Glauber dynamics of a lattice gas on the square bilayer

Every site of the square bilayer (each site has 4 in-plane bonds and 1 interlayer bond) has a particle (●) or none (○). A configuration's weight has a factor 3 per in-plane bond with both ends occupied, 1/2 per interlayer bond with both ends occupied and 1/4 per particle. At rate 1 each site is redrawn given the rest. Bound the generator's least nonzero decay rate Δ, for all large periodic systems whose sides are multiples of 6 cells.

All bounds and ranges are rounded outwards (lower limits down, upper ones up).

Dobrushin's bound. A one-site difference between two coupled copies heals at rate 1. It spreads to a neighbour no faster than its influence, the total variation by which it changes that neighbour's law. So Δ ≥ 1 − Σ influence. Throughout, outside neighbours are treated as independent, even if shared or adjacent, which only adds cases. A site's law, as one neighbour (the partner) changes, with one row for each value of its odds:
other neighbours | odds ●:○ without the partner | P(●) if the partner is ●, ○ | influence
in-plane bond:
in-plane ●●●, interlayer ● | 27:8 | 81/89, 27/35 | 432/3115
in-plane ●●●, interlayer ○ | 27:4 | 81/85, 27/31 | 216/2635
in-plane ●●○, interlayer ● | 9:8 | 27/35, 9/17 | 144/595
in-plane ●●○, interlayer ○ | 9:4 | 27/31, 9/13 | 72/403
in-plane ●○○, interlayer ● | 3:8 | 9/17, 3/11 | 48/187
in-plane ●○○, interlayer ○ | 3:4 | 9/13, 3/7 | 24/91
in-plane ○○○, interlayer ● | 1:8 | 3/11, 1/9 | 16/99
in-plane ○○○, interlayer ○ | 1:4 | 3/7, 1/5 | 8/35
interlayer bond:
in-plane ●●●● | 81:4 | 81/89, 81/85 | 324/7565
in-plane ●●●○ | 27:4 | 27/35, 27/31 | 108/1085
in-plane ●●○○ | 9:4 | 9/17, 9/13 | 36/221
in-plane ●○○○ | 3:4 | 3/11, 3/7 | 12/77
in-plane ○○○○ | 1:4 | 1/9, 1/5 | 4/45
Here 1 − (4·24/91 + 1·36/221) is about −0.22, so it fails.

Pairs. Minus the generator is a sum H of projectors hₓ = 1 − (conditional average over site x), which commute unless adjacent, so H² ≥ H + Σ{h,h′} over bonds. Also {h,h′} ≥ −c(h + h′), with c the two sites' maximal correlation given the rest. The largest distinct values:
bond | their odds without each other | joint weights | c²
in-plane | 3:4, 3:4 | [[27,12], [12,16]] | 288²/(39·28·39·28) = 576/8281
interlayer | 9:4, 9:4 | [[81,72], [72,32]] | 2592²/(153·104·153·104) = 1296/48841
So the largest c on each bond equals the largest influence, and this gains nothing on Dobrushin.

Clusters. A semidefinite program shares the products in H² among the bonds and the connected sets of k sites, so that each set's Σb{h,h′} + Σah is ≥ 0 for every boundary. Then Δ ≥ 1 − Σa, summed over the sets that contain a site.
k | shapes | boundary cases | Δ ≥ (each a constant) | Δ ≥ (each a depends on the neighbours) | unknowns in the latter | seconds
2 | 2 | 51 | fails (≈ −0.22) | fails (≈ −0.075) | 26 | 0.02
3 | 2 | 427 | fails (≈ −0.19) | fails (≈ −0.039) | 107 | 0.4
4 | 7 | 4042 | fails (≈ −0.14) | fails (≈ −0.011) | 299 | 51

Upper bound. Δ ≤ ⟨H²⟩/⟨H⟩ for any test function. Take Σεₓuₓ, with u = 1, 0 on ●, ○ and ε changing sign across interlayer bonds only. With dₓ = hₓuₓ, the ratio is 1 + 2Σ_bonds Re(ε*ε′)⟨dd′⟩/Σ_sites |ε|²⟨d²⟩. Each average lies between its extremes over all boundary conditions of a surrounding patch:
patch | ⟨d²⟩ | ⟨dd′⟩ in-plane | ⟨dd′⟩ interlayer | Δ ≤
10 sites (0.03 s) | 0.069 to 0.205 | −0.049 to −0.0075 | 0.0072 to 0.0293 | 0.819
14 sites (0.05 s) | 0.076 to 0.191 | −0.0475 to −0.0086 | 0.008 to 0.0259 | 0.779
20 sites (0.8 s) | 0.082 to 0.187 | −0.0413 to −0.0105 | 0.009 to 0.0221 | 0.728
Per cell, the last is 1 + (−8·0.0105 − 2·0.009)/(2·0.187). So Δ ≤ 0.728, and none of these lower bounds is positive.